A local average in the hard-core lattice gas on the kagome lattice with second neighbours

The infinite kagome lattice with second neighbours has sites A, B and C in each cell (x,y). The bonds are A–B, A–B(−1,0), A–B(0,−1), A–B(−1,1), A–C, A–C(−1,0), A–C(0,−1), A–C(1,−1), B–C, B–C(1,0), B–C(0,−1), B–C(1,−1) and their translates, where a bare letter means cell 0. Each site holds n = 0 or 1 particles. The Boltzmann weight has a factor (1 − nᵢnⱼ) for each bond and (1/2)^nᵢ for each site. Bound ⟨nᵢ⟩ on site C, averaged over the lattice's symmetries, in any periodic Gibbs state.

Bounds are rounded outwards (lower ones down, upper ones up), and the gaps between them come from the printed numbers.

Averaging over lattice symmetries keeps a state Gibbs. In a Gibbs state any finite set of free sites has Boltzmann probabilities given its boundary (the Dobrushin–Lanford–Ruelle equations), but the boundary's distribution is unknown. So any quantity's average lies between its least and greatest conditional mean, and terms that average to zero by symmetry may be added to it first. The tables give these conditional means, with one boundary state for each distinct row of means, and in each ⟨X⟩ is the wanted average. Boundary states that break an exclusion, or leave the free sites no allowed state, cannot occur and are left out.

Let site 0 = A be free, with the boundary 1 = B, 2 = B(−1,0), 3 = B(0,−1), 4 = B(−1,1), 5 = C, 6 = C(−1,0), 7 = C(0,−1), 8 = C(1,−1). Take X = n₀ and Y = (n₁ + n₂ + n₃ + n₄ + n₅ + n₆ + n₇ + n₈)/8. By symmetry ⟨X⟩ = ⟨Y⟩.
boundary | odds 0:1 | X | Y | X − (8/11)(X − Y) | X − (2/5)(X − Y)
00000000 | 2:1 | 1/3 | 0 | 1/11 | 1/5
00000001 | 1:0 | 0 | 1/8 | 1/11 | 0.050
00000011 | 1:0 | 0 | 1/4 | 0.182 | 0.100
00000111 | 1:0 | 0 | 3/8 | 0.273 | 0.150
00001111 | 1:0 | 0 | 1/2 | 0.364 | 1/5
X − (8/11)(X − Y) is least at 00000000 and 00000001, so ⟨X⟩ ≥ 1/11. X − (2/5)(X − Y) is greatest at 00000000 and 00001111, so ⟨X⟩ ≤ 1/5.

Using every such identity gives a linear program for the boundary states' probabilities. Each row below adds one set of free sites, which replaces any that it contains. Gaps are relative to |⟨nᵢ⟩|, which is 0.120 at the last row's midpoint.
region added | unknowns | ⟨nᵢ⟩ ≥ | ⟨nᵢ⟩ ≤ | gap | time
each single site | 13 | 0.090 | 0.200 | 92% | <0.01 s
B(−1,0), A | 65 | 0.099 | 0.139 | 33% | 0.02 s
A, B(−1,1) | 176 | 0.102 | 0.128 | 22% | 0.08 s
C(0,−1), B(−1,0), A | 142 | 0.102 | 0.128 | 22% | 0.05 s
B(−1,0), C(−1,0), A | 183 | 0.107 | 0.128 | 18% | 0.08 s
A, B, B(−1,1), A(0,1) | 345 | 0.112 | 0.128 | 13% | 0.3 s
A, B, C, B(−1,1), A(0,1) | 115 | 0.112 | 0.128 | 13% | 0.03 s

In row 7, the range is [0.000, 0.334] from one region and its own symmetries alone, [0.096, 0.139] with identities between single sites and [0.110, 0.128] with those between pairs. With the weight (1/2)^(nᵢ) changed to w^(nᵢ), row 7 gives [0.079, 0.082] at w = 1/5, [0.098, 0.106] at w = 1/3, [0.121, 0.146] at w = 2/3 and [0.126, 0.159] at w = 4/5.